Bazley's matrices for the lowest ³S state of Si¹²⁺

In the continuum, with a fixed nucleus, in units of 1/14 bohr and 196 hartree,
H = p₁²/2 + p₂²/2 − 1/r₁ − 1/r₂ + 1/(14r₁₂).
Bound E, the bottom of the spectrum with L = 0, S = 1 and even parity.

Final and intermediate bounds are rounded outwards (lower ones down, upper ones up), with their coefficients rounded in the safe direction. Gaps come from the printed bounds.

1. No repulsion. The lowest ³S levels Eₖ are −5/8 (1s2s), −5/9 (1s3s), −17/32 (1s4s) and −13/25 (1s5s), with the continuum at −1/2, so E ≥ −0.625. The radial functions, before normalizing, are
1s: e^(−r); 2s: (2 − r)e^(−r/2); 3s: (27 − 18r + 2r²)e^(−r/3); 4s: (192 − 144r + 24r² − r³)e^(−r/4).

2. The matrix B of r₁₂. With x < y the two radii, r₁₂'s Legendre series contains (x²/(3y) + y)P₀. Call their direct and exchange radial integrals Dₖ and Xₖ. For example, the 1s cloud, spherically averaged, lies at a mean distance r + 1/r − (1/r + 1/2)e^(−2r) from a point at radius r.
B₁₁ = D₀ − X₀ ≈ 6.26157, with D₀ = 1007/162, X₀ ≈ −0.04552
B₁₂ = D₀ − X₀ ≈ −1.77584, with D₀ ≈ −1.79728, X₀ ≈ −0.02144
B₂₂ = D₀ − X₀ ≈ 13.6115, with D₀ ≈ 13.6013, X₀ ≈ −0.0102
B₁₃ = D₀ − X₀ ≈ −0.742208, with D₀ ≈ −0.755473, X₀ ≈ −0.013265
B₂₃ = D₀ − X₀ ≈ −3.76341, with D₀ ≈ −3.76974, X₀ ≈ −0.00633
B₃₃ = D₀ − X₀ ≈ 24.0623, with D₀ ≈ 24.0584, X₀ ≈ −0.0039

3. Projecting the repulsion. On any span of these states, 1/(14r₁₂) ≥ B⁻¹/14 by Cauchy–Schwarz, while states outside it keep at least the next bare level. With 1s2s alone, B₁₁ ≤ 6.2616 gives E ≥ min(−5/8 + 1/(14·6.2616), −5/9) ≥ −0.613593.
For more states, let M = 14B + diag(1/(Eₖ − e)). By Sylvester's law of inertia, the projected operator has as many levels below e as there are Eₖ < e, less the number of M's negative pivots. Each M below comes from the rounded B, and its pivots have the same signs with the exact B.
With 1s3s added, at e = −0.613193, above one bare level, M ≈ [2.96646, −24.86176; −24.86176, 207.9108] has pivots 2.97, −0.45. So E ≥ −0.613193.
With 1s4s added, at e = −0.613076, above one bare level, M ≈ [3.79750, −24.86176, −10.390912; −24.86176, 207.9461, −52.68774; −10.390912, −52.68774, 349.0933] has pivots 3.80, 45.2, −1.88. So E ≥ −0.613076.
Likewise, at e = −0.549814, above two bare levels, M ≈ [74.36163, −24.86176, −10.390912; −24.86176, 16.3922, −52.68774; −10.390912, −52.68774, 390.7399] has pivots 74.4, 8.08, −1.08, so the second ³S level is at least −0.549814.

4. A trial state. Couple the orbitals e^(−12r) (s) and r·e^(−5r) (s), which have ⟨p²⟩ = 144 and 25/3, and ⟨1/r⟩ = 12 and 5/2. Their squared overlap is σ² ≈ 0.148629, and between them p² gives −8σ and 1/r gives 17σ/3.
The first has the potential 1/r − (1/r + 12)e^(−24r), which over the second's radial density (12500r⁴/3)e^(−10r) gives F⁰ ≈ 5/2 − 0.01871 − 0.02641 = 2.45488. Slater's other integral is G⁰ ≈ 0.57903, and 1/r₁₂ gives F⁰ − G⁰ ≈ 1.87585, before dividing by 1 − σ².
Multiplying the exponents by t gives ⟨H⟩ ≤ 90.86016t² − 14.89544t, whose minimum at t ≈ 0.08197 proves E ≤ −0.610482.

Result: −0.613076 ≤ E ≤ −0.610482. Relative to the trial energy's rise above step 1, 0.014518, the gaps are 21.4% (one state), 18.7% (two states) and 17.9% (three states). Removing the outer particle within this sector takes between 21.65 and 22.17 hartrees.

Second case. Bazley's matrices for the lowest ³S state of Ar¹⁶⁺. With a fixed nucleus, in units of 1/18 bohr and 324 hartree,
H = p₁²/2 + p₂²/2 − 1/r₁ − 1/r₂ + 1/(18r₁₂).

1. No repulsion. As in the last case.

2. The matrix B of r₁₂. As in the last case.

3. Projecting the repulsion. On any span of these states, 1/(18r₁₂) ≥ B⁻¹/18 by Cauchy–Schwarz, while states outside it keep at least the next bare level. With 1s2s alone, B₁₁ ≤ 6.2616 gives E ≥ min(−5/8 + 1/(18·6.2616), −5/9) ≥ −0.616128.
For more states, let M = 18B + diag(1/(Eₖ − e)).
With 1s3s added, at e = −0.615810, above one bare level, M ≈ [3.89433, −31.96512; −31.96512, 261.6033] has pivots 3.89, −0.77. So E ≥ −0.615810.
With 1s4s added, at e = −0.615716, above one bare level, M ≈ [4.99607, −31.96512, −13.359744; −31.96512, 261.6292, −67.74138; −13.359744, −67.74138, 444.9605] has pivots 5.00, 57.1, −1.79. So E ≥ −0.615716.
Likewise, at e = −0.551091, above two bare levels, M ≈ [99.17811, −31.96512, −13.359744; −31.96512, 21.0205, −67.74138; −13.359744, −67.74138, 483.5221] has pivots 99.2, 10.7, −2.58, so the second ³S level is at least −0.551091.

4. A trial state. Couple the orbitals e^(−12r) (s) and r·e^(−5r) (s), which have ⟨p²⟩ = 144 and 25/3, and ⟨1/r⟩ = 12 and 5/2. Their squared overlap is σ² ≈ 0.148629, and between them p² gives −8σ and 1/r gives 17σ/3.
The first has the potential 1/r − (1/r + 12)e^(−24r), which over the second's radial density (12500r⁴/3)e^(−10r) gives F⁰ ≈ 5/2 − 0.01871 − 0.02641 = 2.45488. Slater's other integral is G⁰ ≈ 0.57903, and 1/r₁₂ gives F⁰ − G⁰ ≈ 1.87585, before dividing by 1 − σ².
Multiplying the exponents by t gives ⟨H⟩ ≤ 90.86016t² − 14.93041t, whose minimum at t ≈ 0.08216 proves E ≤ −0.613352.

Result: −0.615716 ≤ E ≤ −0.613352. Relative to the trial energy's rise above step 1, 0.011648, the gaps are 23.8% (one state), 21.1% (two states) and 20.3% (three states). Removing the outer particle within this sector takes between 36.72 and 37.50 hartrees.

Third case. Bazley's matrices for the lowest ³S state of Fe²⁴⁺. With a fixed nucleus, in units of 1/26 bohr and 676 hartree,
H = p₁²/2 + p₂²/2 − 1/r₁ − 1/r₂ + 1/(26r₁₂).

1. No repulsion. As in the last case.

2. The matrix B of r₁₂. As in the last case.

3. Projecting the repulsion. On any span of these states, 1/(26r₁₂) ≥ B⁻¹/26 by Cauchy–Schwarz, while states outside it keep at least the next bare level. With 1s2s alone, B₁₁ ≤ 6.2616 gives E ≥ min(−5/8 + 1/(26·6.2616), −5/9) ≥ −0.618858.
For more states, let M = 26B + diag(1/(Eₖ − e)).
With 1s3s added, at e = −0.618633, above one bare level, M ≈ [5.74098, −46.17184; −46.17184, 369.7525] has pivots 5.74, −1.58. So E ≥ −0.618633.
With 1s4s added, at e = −0.618566, above one bare level, M ≈ [7.37651, −46.17184, −19.297408; −46.17184, 369.7694, −97.84866; −19.297408, −97.84866, 637.0725] has pivots 7.38, 80.8, −5.27. So E ≥ −0.618566.
Likewise, at e = −0.552465, above two bare levels, M ≈ [149.01437, −46.17184, −19.297408; −46.17184, 30.3326, −97.84866; −19.297408, −97.84866, 672.7563] has pivots 149, 16.0, −2.40, so the second ³S level is at least −0.552465.

4. A trial state. Couple the orbitals e^(−12r) (s) and r·e^(−5r) (s), which have ⟨p²⟩ = 144 and 25/3, and ⟨1/r⟩ = 12 and 5/2. Their squared overlap is σ² ≈ 0.148629, and between them p² gives −8σ and 1/r gives 17σ/3.
The first has the potential 1/r − (1/r + 12)e^(−24r), which over the second's radial density (12500r⁴/3)e^(−10r) gives F⁰ ≈ 5/2 − 0.01871 − 0.02641 = 2.45488. Slater's other integral is G⁰ ≈ 0.57903, and 1/r₁₂ gives F⁰ − G⁰ ≈ 1.87585, before dividing by 1 − σ².
Multiplying the exponents by t gives ⟨H⟩ ≤ 90.86016t² − 14.96808t, whose minimum at t ≈ 0.08237 proves E ≤ −0.616451.

Result: −0.618566 ≤ E ≤ −0.616451. Relative to the trial energy's rise above step 1, 0.008549, the gaps are 28.2% (one state), 25.5% (two states) and 24.7% (three states). Removing the outer particle within this sector takes between 78.7 and 80.2 hartrees.